Is there a complete gap above band 2 of a hexagonal lattice with space group P6₃/mmc?

An atom in the infinite continuum has H = −∇² + V with

V = −0.8 [sin x − sin y − sin(x − y)] sin z.

The coordinates are the phases bᵢ·r of the cell's reciprocal basis, so ∇² = ∂x² + ∂x∂y + ∂y² + 0.25∂z², with energies in units of ħ²b₁²/2m. Reciprocal vectors G = (h, j, l) have integer entries, and |G|² = h² + hj + j² + 0.25l². Bound Δ = min E₃(k) − max E₂(k), over the whole Brillouin zone of the primitive cell.

Bounds are rounded outwards (lower ones down, upper ones up), and squared distances are rounded up. Percentages and bounds on Δ come from the printed numbers, unless marked “before rounding” or “by slope”.

Term by term V ≥ −(0.8×3) = −2.4, and subdividing the cell proves V ≥ v = −2.08. Treated as separate oscillators (uncertified), the wells give Δ ≈ 1.0.

well at (in units of π) | per primitive cell | V | curvatures κ | quanta √(2κ) | lowest level
(2/3, 4/3, 1/2) | 2 | −2.08 | 0.520, 1.04, 1.04 | 1.02, 1.44, 1.44 | −0.13

Symmetry and time reversal leave 1/24 of the zone, a polyhedron with corners Γ = (0, 0, 0), A = (0, 0, 1/2), M = (1/2, 0, 0), L = (1/2, 0, 1/2), K = (1/3, 1/3, 0) and H = (1/3, 1/3, 1/2), where |k|² ≤ 19/48. Plane waves up to a cutoff give upper bounds. On the rest H(k) ≥ d(G) = (|G| − |k|max)² − 2.08. If every d exceeds 0.4, subtracting Σ V|G⟩⟨G|V/(d − 0.4) over them (Schur) gives a lower matrix, whose levels below 0.4 are lower bounds at every k. Where a coarse search puts the edges, the two matrices give:

G² up to | waves | least d | E₂ at (5/12, 1/6, 0) | E₃ at Γ
2 | 35 | (√2.25 − 0.629)² − 2.08 ≈ −1.3 | ≤ −0.256, no lower bound | ≤ 0.113, no lower bound
3.25 | 67 | (√4 − 0.629)² − 2.08 ≈ −0.2 | ≤ −0.331, no lower bound | ≤ 0.096, no lower bound
5.25 | 135 | (√6.25 − 0.629)² − 2.08 ≈ 1.4 | [−0.396, −0.379] | [0.0857, 0.0905]
9.25 | 301 | (√10 − 0.629)² − 2.08 ≈ 4.3 | [−0.38396, −0.38379] | [0.089576, 0.089613]

With 301 waves, the symmetry points and corners show that Δ ≤ 0.09 + 0.384 = 0.474:

k | levels for V = 0 | lower bands, roughly | E₂ | E₃
Γ | 0, 1/4 (×2) | −0.45 | [−0.394, −0.393] | [0.089, 0.090]
A | 1/16 (×2), 9/16 (×2) | −0.43 | [−0.428, −0.427] | [0.210, 0.211]
M | 1/4 (×2), 1/2 (×4) | −0.40 | [−0.384, −0.383] | [0.251, 0.252]
L | 5/16 (×4) | −0.39 | [−0.393, −0.392] | [0.236, 0.237]
K | 1/3 (×3) | −0.39 | [−0.388, −0.387] | [0.249, 0.250]
H | 19/48 (×6) | −0.39 | [−0.388, −0.387] | [0.287, 0.288]

In between, use that H(k) − |k|² is affine in k. Cut the domain into eight cells and freeze the two lowest states of each centre. Their top Ritz value is at least E₂ and convex in k, so the corners prove E₂ ≤ −0.284:

corners (worst 6 cells) | top Ritz value there
Γ, M, L, (1/6, 1/6, 1/4) | −0.284, −0.326, −0.319, −0.374
(1/6, 1/6, 1/4), A, L, H | −0.377, −0.321, −0.337, −0.304
Γ, M, (1/6, 1/6, 0), (1/6, 1/6, 1/4) | −0.326, −0.306, −0.377, −0.373
(1/4, 0, 1/4), A, L, (1/6, 1/6, 1/4) | −0.387, −0.364, −0.311, −0.375
(1/6, 1/6, 1/4), M, K, H | −0.343, −0.336, −0.358, −0.341
(1/6, 1/6, 1/4), M, L, H | −0.347, −0.339, −0.365, −0.336

For E₃, cut the domain afresh, and in each cell add to the lower matrix a large multiple of the projector on the centre's two lowest states. That has rank two, so the least eigenvalue μ is still at most E₃. For any point c, μ − |k − c|² is concave in k, so its least value at the corners bounds the whole cell. With rounded entries this gives E₃ ≥ 0.051:

corners (worst 6 cells) | μ there | c | squared distance to c | least difference
Γ, M, K, (1/6, 1/6, 1/4) | 0.088, 0.224, 0.208, 0.165 | (0.11, 0.11, 0) | 0.037, 0.122, 0.150, 0.026 | 0.051
Γ, M, (1/4, 0, 1/4), (1/6, 1/6, 1/4) | 0.084, 0.202, 0.159, 0.174 | (0.13, 0, 0) | 0.017, 0.137, 0.031, 0.051 | 0.065
Γ, A, (1/4, 0, 1/4), (1/6, 1/6, 1/4) | 0.067, 0.191, 0.164, 0.177 | Γ | 0, 0.063, 0.079, 0.099 | 0.067
(1/4, 0, 1/4), A, L, (1/6, 1/6, 1/4) | 0.160, 0.203, 0.181, 0.172 | (0.27, 0, 0.5) | 0.017, 0.073, 0.053, 0.037 | 0.128
(1/6, 1/6, 1/4), A, L, H | 0.171, 0.205, 0.207, 0.246 | (0.2, 0.09, 0.5) | 0.021, 0.067, 0.072, 0.110 | 0.135
(1/4, 0, 1/4), M, L, (1/6, 1/6, 1/4) | 0.163, 0.229, 0.200, 0.178 | (0.3, 0.02, 0.32) | 0.006, 0.062, 0.045, 0.021 | 0.155

Conversely, E₂ ≥ −0.3822 at (1/4, 1/4, 0), found by the bisection below, and E₃ ≤ 0.089613 at Γ, so Δ ≤ 0.471813. The slack is the distance to that, as a share of its size. Now bisect the worst cell repeatedly, each half keeping its parent's bound if that is better. Here the corner values and distances aren't rounded. For comparison, the last column uses only that √(E + 2.08) has slope at most 1 in k, with at least as many cells.

cells | max E₂ ≤ | min E₃ ≥ | Δ ≥ | slack | time | Δ ≥, by slope
3 + 3 | −0.216 | 0.014 | 0.230 | 51% | 0.1 s | −1.693
8 + 8 | −0.284 | 0.054 | 0.338 | 28% | 0.5 s | −1.274
40 + 40 | −0.350 | 0.089 | 0.439 | 7.0% | 3.0 s | −0.414
200 + 40 | −0.3752 | 0.0894 | 0.4646 | 1.5% | 5.2 s | 0.032
800 + 40 | −0.3806 | 0.0894 | 0.4700 | 0.38% | 16 s | 0.218

So 0.4700 ≤ Δ ≤ 0.471813, and the gap is complete. Before rounding, the cutoff's uncertainty in the two levels behind the upper bound makes up 10% of this interval. Discarding the cells whose bounds rule them out puts the minimum within 0.073 of Γ, up to symmetry. The oscillator estimate is about 2.1 times the gap.

The same proof at other depths gives:

V scaled by | max E₂ | min E₃ | Δ
0.25 | [0.305, 0.307] | [0.241, 0.242] | [−0.066, −0.063]
0.5 | [0.116, 0.120] | [0.212, 0.215] | [0.092, 0.099]
0.75 | [−0.116, −0.110] | [0.164, 0.166] | [0.274, 0.282]
1 | [−0.3822, −0.3806] | [0.0894, 0.089613] | [0.4700, 0.471813]

The gap opens between 0.25 and 0.5 times this depth.